Raising a lower bound with cutting planes, one fixed square at a time: one C–N π bond and one O–O σ bond of the molecule COOC#N with its O2–O3 bond stretched to 1.90 Å

The molecule C₂H₃NO₂ (SMILES COOC#N, with its heavy atoms numbered from the left), with its O2–O3 bond stretched from 1.44 to 1.90 Å. Bond lengths in Å: C4–N 1.14. We keep 4 electrons in 4 atom-centred combinations of RHF/6-31G orbitals, and freeze the other 34. They are 1 = p(O2→O3), 2 = p(O3→O2), 3 = p(C4), 4 = p(N).

Let a_p and b_p remove an up and a down electron from orbital p, and E_pq = a_p†a_q + b_p†b_q. Then H = Σ h_pq E_pq + ½ Σ (pq|rs) (E_pq E_rs − δ_qr E_ps) is defined by these rounded integrals, with h_pq = h_qp and (pq|rs) = (qp|rs) = (rs|pq). Any others are set to zero. That can drop small repulsion integrals. With that and the rounding, this H is only a model of the active space. Energies are in millihartree.
h11 = −1243, h22 = −1667, h33 = −1397, h44 = −1208, h12 = −135, h13 = −10, h14 = 11, h23 = −144, h24 = 26, h34 = −192
(11|11) = 802, (11|22) = 336, (11|33) = 205, (11|44) = 147, (22|22) = 839, (22|33) = 355, (22|44) = 209, (33|33) = 657, (33|44) = 378, (44|44) = 747
(12|12) = 7, (23|23) = 4, (34|34) = 6
(11|12) = −12, (11|13) = 2, (11|14) = 5, (11|24) = −3, (11|34) = −2, (22|12) = −6, (22|13) = 4, (22|14) = −2, (22|23) = −10, (22|24) = 9, (22|34) = −10, (33|23) = −3, (33|24) = 2, (33|34) = −7, (44|14) = 3, (44|23) = −7, (44|24) = 10, (44|34) = −13

E₀ is the lowest energy of this finite-basis H for 4 electrons with total spin 0. ⟨H⟩ is linear in the moments γ_pq = ⟨E_pq⟩ and Γ(pq|rs) = ⟨E_pq E_rs⟩ − δ_qr γ_ps, the spin-free one- and two-electron reduced density matrices (RDMs). As H is real, we can take the state to be real, with γ_pq = γ_qp and Γ(pq|rs) = Γ(rs|pq) = Γ(qp|sr). Minimizing ⟨H⟩ over all values of the moments that meet a chosen set of necessary conditions is a semidefinite program, and gives a lower bound (the variational 2-RDM method, or bootstrap).

Our operators are the excitations E_pq, the triplet excitations M_pq = √6 b_p†a_q, the singlet pairs S_pq = b_q a_p + b_p a_q, the triplet pairs T_pq = √6 a_q a_p, the hole pairs S† and T†, and c_p = √2 a_p and c†. The square roots only clear fractions. Averaging a state over all directions of its spin leaves γ and Γ unchanged, so we always do so, for trial states too. Then γ and Γ determine the averages of our operators' products, through ⟨a_p†a_q⟩ = γ_pq/2, ⟨a_p†b_r†b_s a_q⟩ = [2Γ(pq|rs) + Γ(ps|rq)]/6 and ⟨a_p†a_r†a_s a_q⟩ = [Γ(pq|rs) − Γ(ps|rq)]/6, and the same with a and b exchanged.

The N-representability conditions that we impose are:
- Sum rules, two for the number of electrons and one for the total spin: Σ γ_pp = 4, Σ_r Γ(pq|rr) = 3γ_pq and Σ_r Γ(pr|rq) = 0.
- The square O†O has ⟨O†O⟩ ≥ 0 for every real combination O of the operators in a chosen basis, so that their moment matrix ⟨A†B⟩ is positive semidefinite. It has a block for each type of operator, and the constant 1 counts as type E. Complete blocks give the P (S, T), Q (S†, T†) and G (E, M) conditions.

For a cubic operator O, the three-body terms cancel in the anticommutator {O†, O} = O†O + OO†, which we take as its square. So ⟨{O†, O}⟩ ≥ 0 is one more condition on the same moments (Erdahl). Cubic operators in the basis get blocks of their own, with entries ⟨{A†, B}⟩. The blocks Ec and Ma hold the products E_pq c_r (spin 1/2) and M_pq a_r (spin 3/2), and if complete they give the T2 condition. Sc and Ta hold S_pq c_r (spin 1/2) and T_pq a_r (spin 3/2), and give T1. Not all are independent, as S_pq c_r + S_qr c_p + S_rp c_q = 0.

This H is small enough to diagonalize, so we do that first. To make a trial state, we take the main kets of the exact lowest state, and optimize and round their amplitudes. This trial state, which we don't normalize, gives an upper bound. In its kets, pq creates the singlet pair a_p†b_q† + a_q†b_p†, and pp creates a_p†b_p†.
ψ = 200|12 34⟩ + 165|12 33⟩ + 158|22 34⟩ + 146|12 44⟩ + 122|22 44⟩ + 102|22 33⟩ − 92|14 22⟩ + 80|11 34⟩ + 65|11 33⟩ − 62|14 33⟩ − 56|13 22⟩ − 52|14 23⟩ − 49|24 33⟩ + 46|11 44⟩ + 43|23 44⟩ + 37|13 44⟩ + 32|11 24⟩ + 26|11 23⟩ + 10|33 44⟩ + 5|11 22⟩
Its energy is U ≈ −4372.718, and its correlation energy, counted from the determinant of its most occupied natural orbitals, is 96. The orbitals hold 0.86, 1.15, 1.01 and 0.98 electrons. By the gap we mean U minus the lower bound, and by a gain or loss a rise or fall of the lower bound. We also use E₀ to judge our progress and decide when to stop.

We start with every linear and quadratic operator in the basis. The bound is then −4375.388.

Instead of enlarging the basis, we now add cutting planes: single conditions ⟨{O†, O}⟩ ≥ 0, in which O has up to 5 terms with fixed coefficients. The most violated cut on a few operators is the lowest eigenvector of their moment matrix at the minimizer. We also try 1 − θ times that matrix plus θ times the trial state's, which favours an O that nearly annihilates ψ. The eigenvectors are scaled and rounded to integers.

If the square averages to −v at the minimizer and to s in ψ, then moving the minimizer a fraction v/(v + s) of the way to ψ satisfies the cut. So its gain has the ceiling gap × v/(v + s). At each step we search the cubic operators for small sets that give a violated cut, and shortlist up to ten by cheap estimates that use ψ. We make their cuts for θ = 0, 0.5, 0.8 and 0.95, and discard any that the minimizer satisfies. We try the rest by solving again, and keep the best. Those that we show or work through are picked afterwards: the winner, and a random sample that favours cuts from the same set. Choices are made before rounding, and ties or very near ties are broken arbitrarily. Gains, losses and computed bounds follow from the rounded gaps, so a very small gain or loss shows as zero. Moments, matrix entries, weights and other diagnostics are each rounded from unrounded values, so they can disagree in the last digits, or show as zero when small. Numbers are computed in floating point unless they are called proved. Proved bounds are rounded outwards, and the windows between them come from the printed numbers, as do percentages. By the minimizer we mean the optimal moments, taken near their analytic centre if they aren't unique.

The dual solution is a certificate: it writes ⟨H⟩ as the bound plus nonnegative terms, such as weighted squares. A term's slack is its value in ψ, so the slacks add up to the gap and show where the bound, or ψ, falls short. In a tight certificate, an operator's square can therefore have a large weight only if the operator nearly annihilates ψ. A certificate's split into squares isn't unique, so squares that we quote in different places can come from different splits.

Step 1. The gap is 2.670. We try 15 cuts, and show 5.
Slack in each block or other part of the certificate, leaving out any that rounds to zero: E 0.64, M 0.68, S 0.78, S† 0.39, T 0.09, T† 0.09.
Terms with most slack, taking at most one from each block: the square of S33 − 0.77 S22 − 0.6 S34 − 0.51 S24 + … with weight 22 has 0.5; the square of M44 − 0.86 M21 − 0.78 M43 + 0.72 M34 + … with weight 22 has 0.43; the square of E44 + 0.45 E33 + 0.22 E34 − 1.28 + … with weight 309 has 0.38.
The minimizer has Γ(11|44) = 0.807 (0.814 in ψ) and Γ(14|43) = −0.304 (−0.288 in ψ; coefficient 0 in ⟨H⟩). For A = S11c4, B = S13c4, C = S14c3 and D = S11c3,
⟨{A†, A}⟩ = 8 − 8γ11 − 4γ44 + 4Γ(11|11) + 4Γ(11|44) = 0.8048
⟨{A†, B}⟩ = −4γ13 + 4Γ(11|13) + 2Γ(13|44) = 0.20174, ⟨{B†, B}⟩ = 4 − 2γ11 − 2γ33 − 2γ44 + 2Γ(11|33) + Γ(11|44) + 2Γ(13|31) + Γ(33|44) = 0.4602
⟨{A†, C}⟩ = 2γ13 − 2Γ(11|13) + 2Γ(14|43) = −0.66877, ⟨{B†, C}⟩ = −2 + γ11 + γ33 + γ44 − Γ(11|33) − Γ(11|44) − Γ(13|31) − Γ(14|41) + Γ(34|43) = 0.38585, ⟨{C†, C}⟩ = 4 − 2γ11 − 2γ33 − 2γ44 + Γ(11|33) + 2Γ(11|44) + 2Γ(14|41) + Γ(33|44) = 1.2352
⟨{A†, D}⟩ = −4γ34 + 4Γ(11|34) = −0.5058, ⟨{B†, D}⟩ = 2γ14 − 2Γ(11|14) + 2Γ(13|34) = −0.16, ⟨{C†, D}⟩ = −4γ14 + 4Γ(11|14) + 2Γ(14|33) = 0.23, ⟨{D†, D}⟩ = 8 − 8γ11 − 4γ33 + 4Γ(11|11) + 4Γ(11|33) = 0.97
In ψ, these entries are 0.842; 0.19876, 0.4694; −0.6321, 0.3903, 1.201; −0.4945, −0.1464, 0.2264, 0.94.
θ | O | ⟨{O†, O}⟩ | in ψ | ceiling | gain
0 | 5A − 5B + 4C + D | −1.5 | 0.44 | 2.06 | 0.574
0.8 | 8B − 7A − 6C − D | −3.2 | 0.79 | 2.14 | 0.520
0.5 | 4 M31a2 + 3 M21a3 + 2 M11a4 + 2 M21a2 − 2 M33a4 | −1.0 | 0.16 | 2.30 | 0.368
0 | 9 S13c2 + 8 S22c4 − 5 S11c2 + 5 S33c2 − 3 S11c3 | −4.7 | 3.3 | 1.57 | 0.387
0.5 | 5 S13c4 − 4 S11c4 − 3 S14c3 + 3 S33c4 + 2 S44c2 | −1.7 | 0.81 | 1.81 | 0.552
We keep the square of 5 S11c4 − 5 S13c4 + 4 S14c3 + S11c3.

Step 2. The gap is 2.096. We try 18 cuts, and show 8.
The minimizer has Γ(12|23) = 0.303 (0.288 in ψ; coefficient 0 in ⟨H⟩). For A = S11c2, B = S11c4 and C = S23c1,
⟨{A†, A}⟩ = 8 − 8γ11 − 4γ22 + 4Γ(11|11) + 4Γ(11|22) = 0.1087
⟨{A†, B}⟩ = −4γ24 + 4Γ(11|24) = 0.2894, ⟨{B†, B}⟩ = 8 − 8γ11 − 4γ44 + 4Γ(11|11) + 4Γ(11|44) = 0.81
⟨{A†, C}⟩ = 2γ13 − 2Γ(11|13) − 2Γ(12|23) − 2Γ(13|22) = −0.3493, ⟨{B†, C}⟩ = −2Γ(12|43) − 2Γ(13|42) = −0.68, ⟨{C†, C}⟩ = 4 − 2γ11 − 2γ22 − 2γ33 + Γ(11|22) + Γ(11|33) + 2Γ(22|33) + 2Γ(23|32) = 1.14
In ψ, these entries are 0.10812; 0.28465, 0.842; −0.3074, −0.691, 1.103.
θ | O | ⟨{O†, O}⟩ | in ψ | ceiling | gain
0 | 5A − B + C | −0.36 | 0.11 | 1.61 | 0.353
0.5 | 11A − 2B + 2C | −1.7 | 0.34 | 1.75 | 0.441
0.8 | 13A − 3B + 2C | −2.4 | 0.37 | 1.82 | 0.438
0.95 | 14A − 3B + 2C | −2.6 | 0.35 | 1.85 | 0.464
0.8 | 10 M13a4 − 4 M33a4 − 3 M12a3 + M31a4 | −2.0 | 0.22 | 1.89 | 0.473
0.5 | 9 M13a4 − 3 M12a3 − 2 M33a4 | −1.0 | 0.33 | 1.58 | 0.340
0.8 | 9 M41a2 − 8 M21a2 + 4 M21a4 + 2 M32a4 | −2.7 | 0.77 | 1.63 | 0.357
0.95 | 36 S11c2 − 8 S11c4 + 7 S23c1 − 2 S13c2 − 2 S33c2 | −23 | 1.0 | 2.01 | 0.524
We keep the square of 36 S11c2 − 8 S11c4 + 7 S23c1 − 2 S13c2 − 2 S33c2. To see why S11c2 and S11c4 go together, note that (S11c2)†|23 44⟩ = (S11c4)†|22 34⟩. These kets have amplitudes 43 and 158 in ψ, so they cancel in the adjoint of S11c2 − 0.27 S11c4. Its square averages to 0.016 in ψ, against 0.11 for S11c2 alone.

Step 3. The gap is 1.572. We try 22 cuts, and show 7.
Slack by part: E 0.53, M 0.28, S 0.20, S† 0.26, cuts 0.30.
Terms with most slack: the square of S11c4 − S13c4 + 0.8 S14c3 + 0.2 S11c3 with weight 15 has 0.27; the square of E44 + 0.45 E33 + 0.22 E23 − 1.26 + … with weight 240 has 0.25.
The minimizer has Γ(12|34) = 0.78 (0.73 in ψ; coefficient 0 in ⟨H⟩). For A = M21a3, B = M11a4, C = M33a4, D = M41a3 and F = M22a3,
⟨{A†, A}⟩ = 3γ22 − 2Γ(11|22) + Γ(11|33) − Γ(12|21) − Γ(13|31) − 2Γ(22|33) − Γ(23|32) = 0.8584
⟨{A†, B}⟩ = −2Γ(12|34) − Γ(14|32) = −1.0642, ⟨{B†, B}⟩ = 3γ11 − 3Γ(11|11) − Γ(11|44) − 2Γ(14|41) = 1.762
⟨{A†, C}⟩ = Γ(12|34) + 2Γ(14|32) = −0.2034, ⟨{B†, C}⟩ = −Γ(11|33) − 2Γ(13|31) = 0.2249, ⟨{C†, C}⟩ = 3γ33 − 3Γ(33|33) − Γ(33|44) − 2Γ(34|43) = 0.1805
⟨{A†, D}⟩ = 3γ24 − 2Γ(11|24) − Γ(12|41) − Γ(23|34) − 2Γ(24|33) = 0.183, ⟨{B†, D}⟩ = −3Γ(14|34) = 0.2863, ⟨{C†, D}⟩ = 3Γ(14|34) = −0.2863, ⟨{D†, D}⟩ = 3γ44 + Γ(11|33) − 2Γ(11|44) − Γ(13|31) − Γ(14|41) − 2Γ(33|44) − Γ(34|43) = 0.9465
⟨{A†, F}⟩ = −3Γ(12|22) + Γ(12|33) − Γ(13|32) = −0.307, ⟨{B†, F}⟩ = 0, ⟨{C†, F}⟩ = Γ(22|34) + 2Γ(23|42) = −0.0334, ⟨{D†, F}⟩ = −2Γ(12|24) − Γ(14|22) = 0.089, ⟨{F†, F}⟩ = 3γ22 − 3Γ(22|22) − Γ(22|33) − 2Γ(23|32) = 1.74
In ψ, these entries are 0.838; −1.0031, 1.7759; −0.19731, 0.2175, 0.16602; 0.1974, 0.26867, −0.26867, 0.9367; −0.3016, 0, −0.0302, 0.091, 1.761.
θ | O | ⟨{O†, O}⟩ | in ψ | ceiling | gain
0 | 6A + 5B − 5C − 4D + F | −2.3 | 1.2 | 1.03 | 0.166
0.5 | 12C − 11A − 9B + 9D − 2F | −8.9 | 2.8 | 1.20 | 0.215
0.8 | 18C − 14A − 12B + 12D − 3F | −16 | 4.6 | 1.22 | 0.217
0.95 | 14C − 10A − 9B + 9D − 2F | −8.8 | 2.6 | 1.21 | 0.208
0.8 | 4 M41a2 − 2 M21a2 + 2 M23a4 + M32a4 | −0.37 | 0.063 | 1.34 | 0.314
0.5 | 9 M41a2 − 6 M21a2 + 3 M23a4 − 2 M42a3 | −1.9 | 0.58 | 1.20 | 0.220
0.95 | 13 S22c1 + 9 S11c3 − 4 S23c1 + 4 S24c1 − 3 S33c1 | −2.9 | 1.8 | 0.97 | 0.099
We keep the square of 4 M41a2 − 2 M21a2 + 2 M23a4 + M32a4. Note that (M21a2)†|23 44⟩ = −(M23a4)†|14 22⟩. These kets have amplitudes 43 and −92 in ψ, so they cancel in the adjoint of M21a2 − 0.47 M23a4. Its square averages to 0.073 in ψ, against 0.15 for M21a2 alone.

Step 4. The gap is 1.258. We try 16 cuts, and show 7.
The minimizer has Γ(12|34) = 0.761 (0.735 in ψ; coefficient 0 in ⟨H⟩) and Γ(24|42) = −0.695 (−0.678 in ψ; coefficient 0 in ⟨H⟩). For A = M43a4, B = M32a4, C = M22a3, D = M12a4 and F = M33a4,
⟨{A†, A}⟩ = 3γ44 − Γ(33|44) − 2Γ(34|43) − 3Γ(44|44) = 0.2846
⟨{A†, B}⟩ = −3Γ(23|43) = −0.43294, ⟨{B†, B}⟩ = 3γ33 − 2Γ(22|33) + Γ(22|44) − Γ(23|32) − Γ(24|42) − 2Γ(33|44) − Γ(34|43) = 1.0765
⟨{A†, C}⟩ = Γ(22|44) + 2Γ(24|42) = −0.2582, ⟨{B†, C}⟩ = −3Γ(23|43) = −0.433, ⟨{C†, C}⟩ = 3γ22 − 3Γ(22|22) − Γ(22|33) − 2Γ(23|32) = 1.7327
⟨{A†, D}⟩ = −Γ(12|34) − 2Γ(14|32) = 0.205, ⟨{B†, D}⟩ = 3γ13 − Γ(12|23) − 2Γ(13|22) − 2Γ(13|44) − Γ(14|43) = 0.124, ⟨{C†, D}⟩ = −2Γ(12|34) − Γ(14|32) = −1.0395, ⟨{D†, D}⟩ = 3γ11 − 2Γ(11|22) − 2Γ(11|44) − Γ(12|21) − Γ(14|41) + Γ(22|44) − Γ(24|42) = 0.727
⟨{A†, F}⟩ = 3γ34 − 3Γ(33|34) − 3Γ(34|44) = 0.0261, ⟨{B†, F}⟩ = −3Γ(23|33) + Γ(23|44) − Γ(24|43) = 0.0253, ⟨{C†, F}⟩ = Γ(22|34) + 2Γ(23|42) = −0.034, ⟨{D†, F}⟩ = −Γ(12|33) − 2Γ(13|32) = 0.058, ⟨{F†, F}⟩ = 3γ33 − 3Γ(33|33) − Γ(33|44) − 2Γ(34|43) = 0.172
In ψ, these entries are 0.28219; −0.431006, 1.06728; −0.23192, −0.43101, 1.7615; 0.1973, 0.1192, −1.0031, 0.707; 0.02113, 0.01706, −0.0302, 0.0523, 0.166.
θ | O | ⟨{O†, O}⟩ | in ψ | ceiling | gain
0 | 11A + 6B + 5C + 3D − 2F | −2.8 | 1.2 | 0.88 | 0.124
0.5 | 15A + 8B + 5C − 3F + 2D | −4.3 | 0.60 | 1.10 | 0.168
0.8 | 17A + 9B + 5C − 3F + D | −4.9 | 0.47 | 1.15 | 0.150
0.95 | 21A + 11B + 6C − 3F + D | −7.0 | 0.60 | 1.16 | 0.144
0.5 | 12 M11a2 + 11 M21a2 + 8 M21a3 − 6 M41a2 + 4 M32a3 | −3.8 | 2.1 | 0.81 | 0.175
0.8 | 12 M41a2 − 10 M21a2 + 5 M21a4 + 3 M32a4 | −1.9 | 1.3 | 0.75 | 0.108
0.8 | 17 S24c1 − 16 S24c3 + 8 S23c4 − 7 S33c1 + 3 S11c3 | −6.1 | 4.0 | 0.76 | 0.098
We keep the square of 12 M11a2 + 11 M21a2 + 8 M21a3 − 6 M41a2 + 4 M32a3. Note that (M11a2)†|14 33⟩ = (M21a3)†|22 34⟩. These kets have amplitudes −62 and 158 in ψ, so they cancel in the adjoint of M11a2 + 0.39 M21a3. Its square averages to 0.16 in ψ, against 0.30 for M11a2 alone.

Step 5. The gap is 1.083. We try 14 cuts, and show 7.
Terms with most slack: the square of M11a2 + 0.92 M21a2 + 0.67 M21a3 − 0.5 M41a2 + … with weight 12 has 0.18; the square of E44 + 0.32 E34 − 0.29 E43 − 1.38 + … with weight 250 has 0.14; the square of M44 − 0.78 M43 + 0.67 M34 + 0.5 M22 + … with weight 36 has 0.13.
The minimizer has Γ(12|34) = 0.755 (0.735 in ψ; coefficient 0 in ⟨H⟩) and Γ(24|42) = −0.688 (−0.678 in ψ; coefficient 0 in ⟨H⟩). For A = S24c1, B = S11c3, C = S44c1, D = S11c2 and F = S14c2,
⟨{A†, A}⟩ = 4 − 2γ11 − 2γ22 − 2γ44 + Γ(11|22) + Γ(11|44) + 2Γ(22|44) + 2Γ(24|42) = 0.5125
⟨{A†, B}⟩ = −2Γ(12|34) − 2Γ(14|32) = −0.558, ⟨{B†, B}⟩ = 8 − 8γ11 − 4γ33 + 4Γ(11|11) + 4Γ(11|33) = 0.960
⟨{A†, C}⟩ = −4γ24 + 2Γ(11|24) + 4Γ(24|44) = 0.207, ⟨{B†, C}⟩ = −4Γ(14|34) = 0.356, ⟨{C†, C}⟩ = 8 − 4γ11 − 8γ44 + 4Γ(11|44) + 4Γ(44|44) = 1.139
⟨{A†, D}⟩ = 2γ14 − 2Γ(11|14) − 2Γ(12|24) − 2Γ(14|22) = 0.054, ⟨{B†, D}⟩ = −4γ23 + 4Γ(11|23) = −0.1697, ⟨{C†, D}⟩ = −4Γ(14|24) = −0.0447, ⟨{D†, D}⟩ = 8 − 8γ11 − 4γ22 + 4Γ(11|11) + 4Γ(11|22) = 0.105
⟨{A†, F}⟩ = −2 + γ11 + γ22 + γ44 − Γ(11|44) + Γ(12|21) − Γ(14|41) − Γ(22|44) − Γ(24|42) = 0.471, ⟨{B†, F}⟩ = 2Γ(14|32) = −0.9514, ⟨{C†, F}⟩ = 2γ24 + 2Γ(12|41) − 2Γ(24|44) = −0.745, ⟨{D†, F}⟩ = −4γ14 + 4Γ(11|14) + 2Γ(14|22) = 0.093, ⟨{F†, F}⟩ = 4 − 2γ11 − 2γ22 − 2γ44 + Γ(11|22) + 2Γ(11|44) + 2Γ(14|41) + Γ(22|44) = 1.292
In ψ, these entries are 0.5266; −0.5372, 0.943; 0.2032, 0.358, 1.167; 0.051, −0.161, −0.042, 0.108; 0.476, −0.932, −0.730, 0.079, 1.27.
θ | O | ⟨{O†, O}⟩ | in ψ | ceiling | gain
0 | 12A + 7B − 6C + 4D − 3F | −3.5 | 2.2 | 0.67 | 0.048
0.5 | 13A + 7B − 7C + 5D − 4F | −4.2 | 2.5 | 0.68 | 0.056
0.95 | 13A + 7B − 7C + 4D − 4F | −4.1 | 2.5 | 0.67 | 0.055
0.5 | 14 M33a4 + 9 M11a2 − 8 M11a4 + 5 M41a3 − 4 M21a3 | −4.2 | 0.78 | 0.91 | 0.063
0.95 | 23 M43a4 + 12 M32a4 + 6 M22a3 − M32a3 | −4.8 | 0.67 | 0.95 | 0.048
0.8 | 11 S24c1 − 6 S44c1 + 5 S11c3 − 4 S14c2 − S23c1 | −2.9 | 1.1 | 0.79 | 0.082
0.5 | 7 S44c3 + 5 S24c1 − 5 S24c3 + 4 S23c4 − 3 S33c1 | −1.5 | 0.78 | 0.71 | 0.055
We keep the square of 11 S24c1 − 6 S44c1 + 5 S11c3 − 4 S14c2 − S23c1. Note that (S24c1)†|12 33⟩ = −0.5 (S11c3)†|22 34⟩. These kets have amplitudes 165 and 158 in ψ, so they cancel in the adjoint of S24c1 + 0.52 S11c3. Its square averages to 0.22 in ψ, against 0.53 for S24c1 alone.

Step 6. The gap is 1.001. We try 18 cuts, and show 8.
The minimizer has Γ(22|44) = 1.129 (1.124 in ψ) and Γ(14|23) = −0.074 (−0.087 in ψ; coefficient 0 in ⟨H⟩). For A = M41a2, B = M43a4, C = M42a3, D = M31a3 and F = M21a3,
⟨{A†, A}⟩ = 3γ44 + Γ(11|22) − 2Γ(11|44) − Γ(12|21) − Γ(14|41) − 2Γ(22|44) − Γ(24|42) = 0.09495
⟨{A†, B}⟩ = Γ(13|24) − Γ(14|23) = 0.1299, ⟨{B†, B}⟩ = 3γ44 − Γ(33|44) − 2Γ(34|43) − 3Γ(44|44) = 0.285
⟨{A†, C}⟩ = Γ(12|23) − Γ(13|22) + 2Γ(13|44) + Γ(14|43) = 0.2391, ⟨{B†, C}⟩ = Γ(23|34) − Γ(24|33) + 3Γ(24|44) = 0.473, ⟨{C†, C}⟩ = 3γ44 + Γ(22|33) − 2Γ(22|44) − Γ(23|32) − Γ(24|42) − 2Γ(33|44) − Γ(34|43) = 0.858
⟨{A†, D}⟩ = −2Γ(23|34) − Γ(24|33) = −0.43885, ⟨{B†, D}⟩ = Γ(13|44) + 2Γ(14|43) = −0.5485, ⟨{C†, D}⟩ = −2Γ(12|43) − Γ(13|42) = −0.9611, ⟨{D†, D}⟩ = 3γ33 − Γ(11|33) − 2Γ(13|31) − 3Γ(33|33) = 2.1503
⟨{A†, F}⟩ = −3Γ(23|24) = 0.0192, ⟨{B†, F}⟩ = Γ(12|44) + 2Γ(14|42) = 0.054, ⟨{C†, F}⟩ = −3Γ(12|42) = 0.046, ⟨{D†, F}⟩ = 3γ23 − 2Γ(11|23) − Γ(12|31) − 3Γ(23|33) = 0.156, ⟨{F†, F}⟩ = 3γ22 − 2Γ(11|22) + Γ(11|33) − Γ(12|21) − Γ(13|31) − 2Γ(22|33) − Γ(23|32) = 0.85
In ψ, these entries are 0.095505; 0.1372, 0.282; 0.2487, 0.467, 0.875; −0.43127, −0.533, −0.9819, 2.1477; 0.0167, 0.055, 0.046, 0.148, 0.84.
θ | O | ⟨{O†, O}⟩ | in ψ | ceiling | gain
0 | 28A + 7B − 6C + 5D − 2F | −2.0 | 3.8 | 0.35 | 0.013
0.5 | 19A + 3D − 3C + 2B − F | −0.64 | 0.77 | 0.45 | 0.018
0.8 | 26A + 4D − 3C − F | −0.32 | 0.93 | 0.256 | 0.006
0.95 | 25A + 4D − 2C − F − B | −0.12 | 0.81 | 0.129 | 0.001
0.8 | 11 M32a4 + 11 M42a3 − 6 M13a4 + 6 M21a4 − 2 M11a2 | −0.47 | 0.74 | 0.39 | 0.010
0.8 | 12 M23a4 − 8 M21a4 + 6 M21a2 + M11a3 | −0.75 | 0.78 | 0.49 | 0.015
0.8 | 22 M21a2 + 20 M23a4 − 14 M21a4 + 4 M11a3 − 3 M41a4 | −7.2 | 1.4 | 0.84 | 0.052
0 | 10 M43a4 + 5 M32a4 + 3 M22a3 − 2 M21a2 − M33a4 | −0.49 | 0.15 | 0.77 | 0.019
We keep the square of 22 M21a2 + 20 M23a4 − 14 M21a4 + 4 M11a3 − 3 M41a4. Note that (M23a4)†|14 22⟩ = −(M21a4)†|22 34⟩. These kets have amplitudes −92 and 158 in ψ, so they cancel in the adjoint of M23a4 − 0.58 M21a4. Its square averages to 0.017 in ψ, against 0.23 for M23a4 alone.

Step 7. The gap is 0.949. We try 14 cuts, and show 7.
Slack by part: E 0.19, M 0.15, S 0.05, S† 0.11, cuts 0.45.
The minimizer has Γ(12|34) = 0.743 (0.735 in ψ; coefficient 0 in ⟨H⟩) and Γ(14|43) = −0.295 (−0.288 in ψ; coefficient 0 in ⟨H⟩). For A = M31a4, B = M41a3, C = M33a4, D = M21a3 and F = M32a3,
⟨{A†, A}⟩ = 3γ33 − 2Γ(11|33) + Γ(11|44) − Γ(13|31) − Γ(14|41) − 2Γ(33|44) − Γ(34|43) = 0.8487
⟨{A†, B}⟩ = −3Γ(34|34) = −0.84345, ⟨{B†, B}⟩ = 3γ44 + Γ(11|33) − 2Γ(11|44) − Γ(13|31) − Γ(14|41) − 2Γ(33|44) − Γ(34|43) = 0.9407
⟨{A†, C}⟩ = −3Γ(13|33) + Γ(13|44) − Γ(14|43) = 0.2892, ⟨{B†, C}⟩ = 3Γ(14|34) = −0.2610, ⟨{C†, C}⟩ = 3γ33 − 3Γ(33|33) − Γ(33|44) − 2Γ(34|43) = 0.1600
⟨{A†, D}⟩ = −3Γ(23|43) = −0.4405, ⟨{B†, D}⟩ = 3γ24 − 2Γ(11|24) − Γ(12|41) − Γ(23|34) − 2Γ(24|33) = 0.2036, ⟨{C†, D}⟩ = Γ(12|34) + 2Γ(14|32) = −0.193, ⟨{D†, D}⟩ = 3γ22 − 2Γ(11|22) + Γ(11|33) − Γ(12|21) − Γ(13|31) − 2Γ(22|33) − Γ(23|32) = 0.851
⟨{A†, F}⟩ = Γ(12|43) − Γ(13|42) = 0.9158, ⟨{B†, F}⟩ = −2Γ(12|34) − Γ(14|32) = −1.0176, ⟨{C†, F}⟩ = 2Γ(23|34) + Γ(24|33) = 0.428, ⟨{D†, F}⟩ = −3Γ(12|32) = −0.339, ⟨{F†, F}⟩ = 3γ33 − Γ(22|33) − 2Γ(23|32) − 3Γ(33|33) = 1.555
In ψ, these entries are 0.86076; −0.8491, 0.9367; 0.29625, −0.26867, 0.1660; −0.4310, 0.1974, −0.1973, 0.838; 0.9273, −1.0031, 0.4313, −0.338, 1.547.
θ | O | ⟨{O†, O}⟩ | in ψ | ceiling | gain
0 | 12A + 11B − 8C + 3D + 3F | −1.2 | 0.86 | 0.55 | 0.035
0.5 | 17A + 16B − 10C + 4D + 4F | −2.3 | 1.5 | 0.57 | 0.035
0.8 | 25A + 23B − 13C + 6D + 5F | −4.2 | 2.7 | 0.58 | 0.033
0.95 | 11A + 10B − 5C + 3D + 2F | −0.73 | 0.49 | 0.57 | 0.031
0.95 | 18 M43a4 + 9 M32a4 + 5 M22a3 − 2 M21a2 − 2 M33a4 | −2.0 | 0.31 | 0.82 | 0.053
0.5 | 8 M43a4 + 4 M32a4 + 2 M22a3 − M33a4 | −0.32 | 0.093 | 0.74 | 0.040
0 | 14 S24c3 − 14 S44c3 − 11 S23c4 − 6 S14c2 + 2 S22c4 | −2.2 | 2.7 | 0.43 | 0.073
We keep the square of 14 S24c3 − 14 S44c3 − 11 S23c4 − 6 S14c2 + 2 S22c4.

Step 8. The gap is 0.876. We try 14 cuts, and show 6.
The minimizer has Γ(13|24) = 0.058 (0.050 in ψ; coefficient 0 in ⟨H⟩) and Γ(12|34) = 0.744 (0.735 in ψ; coefficient 0 in ⟨H⟩). For A = M31a2, B = M21a3, C = M33a4, D = M11a4 and F = M22a3,
⟨{A†, A}⟩ = 3γ33 + Γ(11|22) − 2Γ(11|33) − Γ(12|21) − Γ(13|31) − 2Γ(22|33) − Γ(23|32) = 0.2122
⟨{A†, B}⟩ = −3Γ(23|23) = −0.1646, ⟨{B†, B}⟩ = 3γ22 − 2Γ(11|22) + Γ(11|33) − Γ(12|21) − Γ(13|31) − 2Γ(22|33) − Γ(23|32) = 0.8528
⟨{A†, C}⟩ = Γ(13|24) − Γ(14|23) = 0.1346, ⟨{B†, C}⟩ = Γ(12|34) + 2Γ(14|32) = −0.2007, ⟨{C†, C}⟩ = 3γ33 − 3Γ(33|33) − Γ(33|44) − 2Γ(34|43) = 0.1648
⟨{A†, D}⟩ = −2Γ(13|24) − Γ(14|23) = −0.0390, ⟨{B†, D}⟩ = −2Γ(12|34) − Γ(14|32) = −1.0158, ⟨{C†, D}⟩ = −Γ(11|33) − 2Γ(13|31) = 0.2241, ⟨{D†, D}⟩ = 3γ11 − 3Γ(11|11) − Γ(11|44) − 2Γ(14|41) = 1.7648
⟨{A†, F}⟩ = 3Γ(13|23) = −0.0199, ⟨{B†, F}⟩ = −3Γ(12|22) + Γ(12|33) − Γ(13|32) = −0.305, ⟨{C†, F}⟩ = Γ(22|34) + 2Γ(23|42) = −0.0376, ⟨{D†, F}⟩ = 0, ⟨{F†, F}⟩ = 3γ22 − 3Γ(22|22) − Γ(22|33) − 2Γ(23|32) = 1.757
In ψ, these entries are 0.2117; −0.1729, 0.8380; 0.1372, −0.1973, 0.1660; −0.0124, −1.0031, 0.2175, 1.7759; −0.0252, −0.302, −0.030, 0, 1.76.
θ | O | ⟨{O†, O}⟩ | in ψ | ceiling | gain
0 | 17A + 11B − 11C + 8D + 2F | −0.85 | 3.3 | 0.179 | 0.004
0.95 | 18A − 12C + 11B + 8D + 2F | −0.78 | 3.4 | 0.163 | 0.003
0 | 36 M11a2 − 25 M12a3 + 5 M32a3 + 4 M12a4 − 3 M31a4 | −2.4 | 4.3 | 0.31 | 0.007
0.95 | 28 S44c2 − 27 S33c2 + 13 S13c2 − 9 S44c3 − 6 S23c4 | −1.0 | 0.75 | 0.50 | 0.001
0.8 | 23 S24c3 − 11 S23c4 − 8 S14c2 − 7 S33c2 + 7 S44c2 | −3.5 | 1.3 | 0.64 | 0.010
0.8 | 24 S44c1 + 23 S22c1 − 23 S33c1 − 4 S23c1 − 3 S14c3 | −0.56 | 3.1 | 0.134 | 0.001
We keep the square of 23 S24c3 − 11 S23c4 − 8 S14c2 − 7 S33c2 + 7 S44c2.

Step 9. The gap is 0.866. We try 12 cuts, and show 6.
The minimizer has Γ(13|24) = 0.058 (0.050 in ψ; coefficient 0 in ⟨H⟩) and γ11 = 0.860 (0.864 in ψ). For A = M11a2, B = M13a4, C = M21a2, D = M21a3 and F = M32a3,
⟨{A†, A}⟩ = 3γ11 − 3Γ(11|11) − Γ(11|22) − 2Γ(12|21) = 0.29366
⟨{A†, B}⟩ = Γ(13|24) − Γ(14|23) = 0.1350, ⟨{B†, B}⟩ = 3γ11 − 2Γ(11|33) − 2Γ(11|44) − Γ(13|31) − Γ(14|41) + Γ(33|44) − Γ(34|43) = 0.0836
⟨{A†, C}⟩ = 3γ12 − 3Γ(11|12) − 3Γ(12|22) = 0.00736, ⟨{B†, C}⟩ = 0, ⟨{C†, C}⟩ = 3γ22 − Γ(11|22) − 2Γ(12|21) − 3Γ(22|22) = 0.156
⟨{A†, D}⟩ = −3Γ(12|32) = −0.3392, ⟨{B†, D}⟩ = 3Γ(12|14) = −0.1936, ⟨{C†, D}⟩ = Γ(11|23) − Γ(12|31) − 3Γ(22|23) = −0.1533, ⟨{D†, D}⟩ = 3γ22 − 2Γ(11|22) + Γ(11|33) − Γ(12|21) − Γ(13|31) − 2Γ(22|33) − Γ(23|32) = 0.853
⟨{A†, F}⟩ = Γ(11|33) + 2Γ(13|31) = −0.2227, ⟨{B†, F}⟩ = 2Γ(13|24) + Γ(14|23) = 0.0394, ⟨{C†, F}⟩ = Γ(12|33) + 2Γ(13|32) = −0.0517, ⟨{D†, F}⟩ = −3Γ(12|32) = −0.3392, ⟨{F†, F}⟩ = 3γ33 − Γ(22|33) − 2Γ(23|32) − 3Γ(33|33) = 1.545
In ψ, these entries are 0.2966; 0.1372, 0.0811; 0.0031, 0, 0.152; −0.3378, −0.1954, −0.1375, 0.838; −0.2175, 0.0124, −0.0523, −0.338, 1.547.
θ | O | ⟨{O†, O}⟩ | in ψ | ceiling | gain
0 | 15A − 12B + 6C + 6D + 4F | −1.6 | 1.4 | 0.46 | 0.024
0.5 | 8A − 7B + 3C + 3D + 2F | −0.45 | 0.36 | 0.48 | 0.022
0.95 | 17A − 15B + 7C + 6D + 4F | −1.8 | 1.6 | 0.46 | 0.018
0 | 33 M41a3 + 30 M31a4 − 29 M13a4 − 4 M22a3 − 4 M42a4 | −4.6 | 8.9 | 0.30 | 0.011
0.8 | 15 S24c1 − 7 S44c1 − 6 S14c2 + 5 S11c3 + 2 S23c4 | −0.10 | 2.5 | 0.033 | 0.001
0.5 | 31 S44c3 + 8 S23c4 − 4 S44c1 + 3 S13c4 − 3 S22c4 | −1.6 | 2.5 | 0.34 | 0.009
We keep the square of 15 M11a2 − 12 M13a4 + 6 M21a2 + 6 M21a3 + 4 M32a3.

Step 10. The gap is 0.842. We try 18 cuts, and show 7.
The minimizer has Γ(12|34) = 0.748 (0.735 in ψ; coefficient 0 in ⟨H⟩) and γ13 = −0.034 (−0.040 in ψ; coefficient −20 in ⟨H⟩). For A = S13c2, B = S23c1, C = S22c4, D = S14c3 and F = S33c2,
⟨{A†, A}⟩ = 4 − 2γ11 − 2γ22 − 2γ33 + Γ(11|22) + 2Γ(11|33) + 2Γ(13|31) + Γ(22|33) = 0.49603
⟨{A†, B}⟩ = −2 + γ11 + γ22 + γ33 − Γ(11|33) + Γ(12|21) − Γ(13|31) − Γ(22|33) − Γ(23|32) = 0.5516, ⟨{B†, B}⟩ = 4 − 2γ11 − 2γ22 − 2γ33 + Γ(11|22) + Γ(11|33) + 2Γ(22|33) + 2Γ(23|32) = 1.1053
⟨{A†, C}⟩ = −2Γ(12|34) − 2Γ(14|32) = −0.5477, ⟨{B†, C}⟩ = 2Γ(14|32) = −0.9473, ⟨{C†, C}⟩ = 8 − 8γ22 − 4γ44 + 4Γ(22|22) + 4Γ(22|44) = 1.1417
⟨{A†, D}⟩ = γ24 − Γ(11|24) − Γ(12|41) + Γ(23|34) = 0.5597, ⟨{B†, D}⟩ = γ24 − Γ(11|24) − Γ(12|41) − Γ(23|34) − Γ(24|33) = 0.1321, ⟨{C†, D}⟩ = −2Γ(12|32) = −0.2255, ⟨{D†, D}⟩ = 4 − 2γ11 − 2γ33 − 2γ44 + Γ(11|33) + 2Γ(11|44) + 2Γ(14|41) + Γ(33|44) = 1.205
⟨{A†, F}⟩ = −4γ13 + 2Γ(13|22) + 4Γ(13|33) = −0.1104, ⟨{B†, F}⟩ = 2γ13 + 2Γ(12|23) − 2Γ(13|33) = 0.4790, ⟨{C†, F}⟩ = −4Γ(23|43) = −0.5850, ⟨{D†, F}⟩ = −2Γ(12|43) − 2Γ(13|42) = −0.6797, ⟨{F†, F}⟩ = 8 − 4γ22 − 8γ33 + 4Γ(22|33) + 4Γ(33|33) = 1.127
In ψ, these entries are 0.502303; 0.553786, 1.10334; −0.53719, −0.9318, 1.1173; 0.56287, 0.1316, −0.22523, 1.201; −0.11931, 0.47318, −0.5747, −0.69103, 1.1477.
θ | O | ⟨{O†, O}⟩ | in ψ | ceiling | gain
0 | 21A − 7B + 6C − 5D + 5F | −0.90 | 1.0 | 0.40 | 0.008
0.5 | 36A − 13B − 9D + 9C + 8F | −2.5 | 2.4 | 0.43 | 0.006
0.8 | 34A − 12B − 9D + 8C + 7F | −2.1 | 2.2 | 0.41 | 0.006
0.95 | 22 M42a3 + 19 M32a4 − 15 M11a2 − 14 M12a4 + 12 M12a3 | −4.4 | 1.3 | 0.65 | 0.012
0.5 | 18 M32a4 + 17 M23a4 + 17 M42a3 − 6 M11a2 + 2 M41a4 | −1.8 | 2.8 | 0.33 | 0.009
0.5 | 20 S24c1 − 19 S11c4 + 16 S22c4 + 8 S44c2 − 7 S33c1 | −4.5 | 1.9 | 0.59 | 0.019
0.5 | 12 S33c2 − 12 S44c2 − 5 S13c4 + 3 S22c4 − 3 S23c1 | −1.0 | 0.87 | 0.45 | 0.012
We keep the square of 20 S24c1 − 19 S11c4 + 16 S22c4 + 8 S44c2 − 7 S33c1.

Step 11. The gap is 0.823. We try 11 cuts, and show 5.
The minimizer has Γ(24|42) = −0.683 (−0.678 in ψ; coefficient 0 in ⟨H⟩) and Γ(24|43) = −0.176 (−0.171 in ψ; coefficient 0 in ⟨H⟩). For A = S24c3, B = S22c4, C = S11c4, D = S23c4 and F = S33c2,
⟨{A†, A}⟩ = 4 − 2γ22 − 2γ33 − 2γ44 + Γ(22|33) + 2Γ(22|44) + 2Γ(24|42) + Γ(33|44) = 0.4074
⟨{A†, B}⟩ = 2γ23 − 2Γ(22|23) + 2Γ(24|43) = −0.0973, ⟨{B†, B}⟩ = 8 − 8γ22 − 4γ44 + 4Γ(22|22) + 4Γ(22|44) = 1.1395
⟨{A†, C}⟩ = −2Γ(12|13) = 0.01354, ⟨{B†, C}⟩ = 4Γ(12|12) = 0.66874, ⟨{C†, C}⟩ = 8 − 8γ11 − 4γ44 + 4Γ(11|11) + 4Γ(11|44) = 0.8334
⟨{A†, D}⟩ = −2 + γ22 + γ33 + γ44 − Γ(22|33) − Γ(22|44) − Γ(23|32) − Γ(24|42) + Γ(34|43) = 0.4857, ⟨{B†, D}⟩ = −4γ23 + 4Γ(22|23) + 2Γ(23|44) = 0.2016, ⟨{C†, D}⟩ = 4Γ(12|13) = −0.0271, ⟨{D†, D}⟩ = 4 − 2γ22 − 2γ33 − 2γ44 + 2Γ(22|33) + Γ(22|44) + 2Γ(23|32) + Γ(33|44) = 1.0296
⟨{A†, F}⟩ = 2γ34 − 2Γ(22|34) − 2Γ(23|42) − 2Γ(33|34) = −0.1248, ⟨{B†, F}⟩ = −4Γ(23|43) = −0.5814, ⟨{C†, F}⟩ = 0, ⟨{D†, F}⟩ = 2γ34 + 2Γ(23|42) − 2Γ(33|34) = −0.1903, ⟨{F†, F}⟩ = 8 − 4γ22 − 8γ33 + 4Γ(22|33) + 4Γ(33|33) = 1.128
In ψ, these entries are 0.4067; −0.0844, 1.1173; 0.0161, 0.6678, 0.8420; 0.4870, 0.1906, −0.0322, 1.022; −0.1243, −0.5747, 0, −0.1848, 1.148.
θ | O | ⟨{O†, O}⟩ | in ψ | ceiling | gain
0 | 14A + 11B − 9C − 8D + 6F | −1.7 | 1.3 | 0.47 | 0.012
0.5 | 19A + 15B − 13C − 11D + 8F | −3.2 | 2.3 | 0.48 | 0.012
0.8 | 24A + 19B − 16C − 14D + 10F | −5.1 | 3.5 | 0.49 | 0.011
0.8 | 21 M32a4 + 20 M23a4 + 20 M42a3 − 7 M11a2 + 2 M41a4 | −2.1 | 3.5 | 0.31 | 0.009
0 | 14 S22c1 − 12 S33c1 + 9 S44c1 − 7 S24c3 − 2 S23c1 | −2.1 | 2.0 | 0.42 | 0.031
We keep the square of 14 S22c1 − 12 S33c1 + 9 S44c1 − 7 S24c3 − 2 S23c1.

Step 12, showing only what we keep:
step | gap | θ | O | ⟨{O†, O}⟩ | in ψ | ceiling | gain
12 | 0.792 | 0.5 | 21 M21a2 + 13 M12a3 + 13 M21a3 − 7 M41a3 − 4 M41a4 | −2.5 | 1.3 | 0.52 | 0.023

With 12 cuts, the bound is −4373.487 and the gap is 0.769. We stop here, because our limited search finds no candidate that gains much, though a wider one might. These are the cuts' weights in the final certificate, and what each is now worth:
step | gain when added | weight now | loss if removed now
1 | 0.574 | 0 | 0.000
2 | 0.524 | 0.055 | 0.766
3 | 0.314 | 0.50 | 0.011
4 | 0.175 | 0.027 | 0.015
5 | 0.082 | 0.006 | 0.000
6 | 0.052 | 0.028 | 0.178
7 | 0.073 | 0.056 | 0.081
8 | 0.010 | 0 | 0.000
9 | 0.024 | 0.032 | 0.042
10 | 0.019 | 0.0079 | 0.015
11 | 0.031 | 0.028 | 0.033
12 | 0.023 | 0.015 | 0.023
Putting the cuts' terms into the basis instead (31 more operators), so that the solver can choose the coefficients, leaves a gap of 0.060.

For comparison, we can always take the most violated cut that we find, with θ = 0. To offset the factors √6, we divide the violations in blocks Ma and Ta by 1.5 before comparing them. That gives these cuts and gaps: 7 S24c1 + 5 S11c3 − 4 S44c3 − 2 S44c1 + S22c4 → 2.330; 13 S24c3 + 10 S22c1 + 8 S22c3 − 8 S23c4 − 4 S14c2 → 1.873; 14 S11c2 − 6 S13c2 + 5 S14c3 + 5 S23c1 − 3 S13c4 → 1.377; 9 S24c3 + 7 S22c4 − 7 S33c4 − 6 S11c4 − 6 S23c4 → 1.212; 20 S33c4 + 9 S44c2 − 5 S44c3 − 2 S22c4 → 1.123; 9 S44c3 + 6 S22c1 − 6 S24c3 + 4 S23c4 − 3 S33c1 → 0.985; 12 M31a4 + 11 M41a3 − 7 M33a4 + 3 M21a3 + 3 M32a3 → 0.917; 14 S24c1 + 6 S22c3 − 6 S44c1 − 5 S14c2 + 4 S13c2 → 0.889; 11 S11c2 + 9 S22c1 + 8 S11c3 + 2 S14c2 − S13c4 → 0.865; 21 S13c4 − 14 S14c3 − 12 S11c4 − 4 S22c4 − S33c1 → 0.845. After as many cuts, the search above had 0.823.

Completing every cubic block would leave a gap of 0.006.

The sum-of-squares certificate for the conditions that we chose, rounded to rational numbers and verified in exact arithmetic, proves E₀ ≥ −4373.487.

With the trial state, we have proved −4373.487 ≤ E₀ ≤ −4372.718, a window of 0.769, or 0.80% of ψ's correlation energy. Our earlier diagonalization gave E₀ ≈ −4372.724, so the lower bound is off by 0.763 and the upper by 0.006.